23 free fermions in a polyomino of 14 squares

A B C · · ·
· · D E · ·
· F G H I J
K L M N · ·

A to N are unit squares. Spinless fermions fill the lowest 23 levels λₙ of the continuum −∇² in their union, which has hard walls. Bound each level and the total energy. How evenly do they spread?

Bounds are rounded outwards (lower ones down, upper ones up). Gaps and percentages come from the printed bounds.

With area 14, the Li–Yau bound on the sum is 2π×23²/14 ≥ 237.4. Cutting the region into rectangles, and freeing each side that isn't entirely wall, lowers every level. A rectangle's levels are π² times the sum of (half-waves/length)² along x and y:

piece | size | hard on | levels/π²
AB | 2×1 | left, bottom, top | (1/4)² + 1 = 17/16; (3/4)² + 1 = 25/16; too high: (5/4)² + 1 = 41/16
C | 1×1 | right, top | (1/2)² + (1/2)² = 1/2; too high: (1/2)² + (3/2)² = 5/2
DE | 2×1 | left, right | (1/2)² + 0 = 1/4; 1 + 0 = 1; (1/2)² + 1 = 5/4; 1 + 1 = 2; (3/2)² + 0 = 9/4; too high: (3/2)² + 1 = 13/4
FGHLMN | 3×2 | bottom | 0 + (1/4)² = 1/16; (1/3)² + (1/4)² = 25/144; (2/3)² + (1/4)² = 73/144; 0 + (3/4)² = 9/16; (1/3)² + (3/4)² = 97/144; (2/3)² + (3/4)² = 145/144; 1 + (1/4)² = 17/16; 0 + (5/4)² = 25/16; 1 + (3/4)² = 25/16; (1/3)² + (5/4)² = 241/144; (4/3)² + (1/4)² = 265/144; (2/3)² + (5/4)² = 289/144; too high: (4/3)² + (3/4)² = 337/144
IJ | 2×1 | right, bottom, top | (1/4)² + 1 = 17/16; (3/4)² + 1 = 25/16; too high: (5/4)² + 1 = 41/16
K | 1×1 | left, bottom, top | (1/2)² + 1 = 5/4; too high: (3/2)² + 1 = 13/4

Hard partitions raise every level:

piece | size | levels/π²
ABC | 3×1 | (1/3)² + 1 = 10/9; (2/3)² + 1 = 13/9; 1 + 1 = 2; (4/3)² + 1 = 25/9; too high: (5/3)² + 1 = 34/9
DEGHMN | 2×3 | (1/2)² + (1/3)² = 13/36; (1/2)² + (2/3)² = 25/36; 1 + (1/3)² = 10/9; (1/2)² + 1 = 5/4; 1 + (2/3)² = 13/9; 1 + 1 = 2; (1/2)² + (4/3)² = 73/36; (3/2)² + (1/3)² = 85/36; (3/2)² + (2/3)² = 97/36; 1 + (4/3)² = 25/9; (1/2)² + (5/3)² = 109/36; (3/2)² + 1 = 13/4; too high: 1 + (5/3)² = 34/9
FL | 1×2 | 1 + (1/2)² = 5/4; 1 + 1 = 2; 1 + (3/2)² = 13/4; too high: 2² + (1/2)² = 17/4
IJ | 2×1 | (1/2)² + 1 = 5/4; 1 + 1 = 2; (3/2)² + 1 = 13/4; too high: (1/2)² + 2² = 17/4
K | 1×1 | 1 + 1 = 2; too high: 1 + 2² = 5

Crouzeix–Raviart levels μₙ on triangles of diameter at most h give 1/λₙ ≤ 1/μₙ + (0.1893h)² (Liu). This proves λ₂₅ ≥ 31.3, which lets the Lehmann–Goerisch method turn 24 piecewise polynomial Ritz functions into lower bounds. Level by level, there are four lower bounds and two upper ones:

n | ≥ cut | ≥ enclosing 6×4 box | ≥ Liu | ≥ Lehmann | ≤ Ritz | ≤ partitioned
1 | 0.61 | 0.89 | 2.52 | 2.53810 | 2.53812 | 3.57
2 | 1.71 | 1.71 | 5.07 | 5.10348 | 5.10350 | 6.86
3 | 2.46 | 2.74 | 6.57 | 6.61768 | 6.61770 | 10.97
4 | 4.93 | 3.08 | 8.81 | 8.89436 | 8.89440 | 10.97
5 | 5.00 | 3.56 | 9.24 | 9.33236 | 9.33240 | 12.34
6 | 5.55 | 4.93 | 10.66 | 10.73204 | 10.73207 | 12.34
7 | 6.64 | 5.00 | 11.67 | 11.74188 | 11.74190 | 12.34
8 | 9.86 | 5.82 | 12.13 | 12.21518 | 12.21521 | 14.26
9 | 9.93 | 6.64 | 12.84 | 12.92735 | 12.92737 | 14.26
10 | 10.48 | 6.85 | 13.39 | 13.47156 | 13.47159 | 19.74
11 | 10.48 | 7.47 | 15.14 | 15.24771 | 15.24774 | 19.74
12 | 10.48 | 8.01 | 16.23 | 16.35020 | 16.35024 | 19.74
13 | 12.33 | 9.32 | 17.23 | 17.37814 | 17.37818 | 19.74
14 | 12.33 | 9.93 | 19.33 | 19.50741 | 19.50745 | 19.74
15 | 15.42 | 10.14 | 19.35 | 19.52719 | 19.52723 | 20.02
16 | 15.42 | 10.48 | 19.60 | 19.73920 | 19.73921 | 23.31
17 | 15.42 | 10.96 | 22.14 | 22.37383 | 22.37396 | 26.60
18 | 15.42 | 12.33 | 23.60 | 23.85474 | 23.85492 | 27.42
19 | 16.51 | 12.33 | 24.40 | 24.69081 | 24.69102 | 27.42
20 | 18.16 | 12.40 | 25.98 | 26.31967 | 26.32010 | 29.89
21 | 19.73 | 14.05 | 27.03 | 27.32682 | 27.32743 | 32.08
22 | 19.80 | 14.25 | 27.42 | 27.73684 | 27.73766 | 32.08
23 | 22.20 | 15.42 | 28.27 | 28.65701 | 28.65811 | 32.08

Below, bracketing sums the cut and partitioned columns, and the finer Liu row and the last row sum theirs. The other rows are separate runs. Rows with a polynomial degree use Lehmann–Goerisch and Ritz, on meshes that are plain or graded towards the re-entrant corners. Liu's totals are compared with the last upper bound.

method | size | total ≥ | total ≤ | gap/upper | time
bracketing | 6 and 5 pieces | 260 | 448 | 42% | –
Liu, h = 0.35 | 624 edges | 336.4 | – | 12% | 0.1 s
Liu, h = 0.088 | 10560 edges | 378.6 | – | 0.96% | 1.4 s
degree 2 | 177 functions | no bound, as Ritz value 24 is 31.45 | 400.0 | – | 10 ms
degree 3 | 433 functions | 375.9 | 383.6 | 2.0% | 30 ms
degree 3, graded | 1045 functions | 379.7 | 382.8 | 0.81% | 70 ms
degree 5, graded | 4761 functions | 382.2835 | 382.2876 | 0.0011% | 0.3 s

A uniform gas would have 1.64 particles per unit area. The trial determinant has these densities, uncertified:

1.19 1.50 1.46    ·    ·    ·
   ·    · 1.93 1.56    ·    ·
   · 1.59 2.34 2.22 1.45 1.15
1.19 1.91 1.91 1.60    ·    ·